Quantum bond vibrations in a C₁₈H₁₄ skeleton with three six-membered rings

In a Su–Schrieffer–Heeger model without Coulomb terms, 18 π electrons in all, each of spin ½, move on 18 carbon atoms, bonded along 1–2–3–4–5–6–7–8–3, 6–12–11–10–9–7, 10–13–14–15–16–17–18–13. The one-electron matrix h has −t on each of the 20 bonds, and each t is the coordinate of its own untruncated oscillator, with the potential (t − 1)²/κ and the quantum ω. In units of an unstrained bond's hopping, κ = 0.4 and ω = 0.1. Enclose the ground energy E, counted from the free oscillators' zero-point energy.

Bounds are rounded outwards (lower ones down, upper ones up), and both terms of a bond's energy are rounded so as to lower it. The tables' gaps come from the printed numbers.

At t = 1, det(x + h) = (x − 1)²(x + 1)²(x¹⁴ − 18x¹² + 126x¹⁰ − 436x⁸ + 784x⁶ − 703x⁴ + 273x² − 36). The occupied Hückel levels are −2.403, −2.141, −1.798, −1.461, −1.239, −1.000, −1.000, −0.680, −0.527, which give −24.498. A Lewis structure that doubles 1–2, 3–8, 4–5, 6–12, 7–9, 10–11, 13–18, 14–15, 16–17, at t = 1.4, gives E ≤ −9·2.4 = −21.6.

At any geometry the electrons' energy is at least −tr|X|, with X = h − μ, and tr|X| ≤ tr(A + XA⁻¹X)/2 for every matrix A > 0. That is quadratic in the t's, so H lies above a set of softened harmonic oscillators. For μ = 0 and a diagonal A, each atom adds −A/2. A bond gains −ct², with c the mean of 1/A on its two atoms, and its ground energy is −c/(1 − κc) + (ω/2)(√(1 − κc) − 1).
A = 1.9, as in McClelland's bound, gives E ≥ −18·0.95 − 20(0.6667 + 0.0056) = −30.546. Better, take A = 1.4 on the one atom with one bond, 1.8 on the twelve atoms with two bonds and 2.2 on the five atoms with three bonds:
one bond of type 1–2: c = 40/63, 1 − κc = 47/63, energy −0.8511 − 0.0069
six bonds of type 2–2: c = 5/9, 1 − κc = 7/9, energy −0.7143 − 0.006
eleven bonds of type 2–3: c = 50/99, 1 − κc = 79/99, energy −0.633 − 0.0054
two bonds of type 3–3: c = 5/11, 1 − κc = 9/11, energy −0.5556 − 0.0048
So E ≥ −(1·1.4 + 12·1.8 + 5·2.2)/2 − 1·0.858 − 6·0.7203 − 11·0.6384 − 2·0.5604 = −30.323.

From above, relaxing the bonds to t = 1 + κp, with p the bond order, moves the levels to −2.96, −2.65, −2.24, −1.81, −1.54, −1.30, −1.27, −0.89, −0.71, at an elastic cost of 3.129. From the unrounded levels, that determinant gives E ≤ −27.615, and mixing in states with one phonon and one electron–hole pair gives E ≤ −27.654 (30 ms). The unrounded levels' HOMO–LUMO gap goes from 1.054 to 1.429. The tables give upper minus lower bound relative to the upper bound's gain over Hückel, here 3.156. The choice A = |X|, with μ at the Fermi level, makes the inequality exact at one geometry. At the relaxed one its diagonal is 1.27, 1.69, 1.96, 1.63, 1.63, 1.95, 1.98, 1.55, 1.56, 1.94, 1.64, 1.63, 1.95, 1.64, 1.69, 1.67, 1.69, 1.64. The first two rows are worked above, and each later bound is a separate certificate with a full matrix A.
A | E ≥ | gap
a number | −30.546 | 92%
by number of bonds | −30.323 | 85%
|X| with every t ≈ 1.24 | −27.817 | 5.2%
|X| at the relaxed geometry | −27.769 | 3.6%
optimized (7 ms) | −27.768 | 3.6%

At the relaxed geometry the comparison potential touches the true one and is convex, so for classical nuclei that geometry is the global minimum (to 10⁻⁶ in energy). The optimized A leaves frequencies of 0.80 to 0.90 times ω. Against the determinant it loses 0.153, 0.53% of that in the potential's minimum and 99.47% in zero-point energy, while the phonon admixture gains 0.039. Uncertified:
bonds | Hückel p | relaxed t | mean t in the lower bound
1–2 | 0.91 | 1.37 | 1.37
2–3 | 0.41 | 1.15 | 1.15
3–4, 5–6, 6–12 | 0.55 | 1.22 | 1.22
3–8 | 0.66 | 1.28 | 1.27
4–5 | 0.74 | 1.30 | 1.30
6–7 | 0.51 | 1.21 | 1.21
7–8, 7–9, 10–11 | 0.56 | 1.22 | 1.22
9–10 | 0.67 | 1.28 | 1.27
10–13 | 0.37 | 1.14 | 1.14
11–12 | 0.73 | 1.30 | 1.30
13–14, 13–18 | 0.62 | 1.25 | 1.25
14–15, 17–18 | 0.68 | 1.27 | 1.27
15–16, 16–17 | 0.66 | 1.26 | 1.26

one change | range of relaxed t | E ≥, relaxed A | E ≥, optimized A | E ≤ | gap
ω = 0.03 | as above | −27.662 | −27.662 | −27.627 | 1.1%
ω = 0.3 | as above | −28.073 | −28.066 | −27.722 | 11%
ω = 0.5 | as above | −28.377 | −28.358 | −27.780 | 18%
ω = 1 | as above | −29.138 | −29.067 | −27.896 | 34%
κ = 0.1 | 1.04 to 1.09 | −25.318 | −25.318 | −25.286 | 4.1%
κ = 0.2 | 1.07 to 1.18 | −26.137 | −26.136 | −26.075 | 3.9%
κ = 0.3 | 1.11 to 1.28 | −26.953 | −26.953 | −26.864 | 3.8%
κ = 1.2 | 1.36 to 2.14 | −34.270 | −34.267 | −33.993 | 2.9%
κ = 1.5 | 1.42 to 2.44 | −36.707 | −36.702 | −36.381 | 2.7%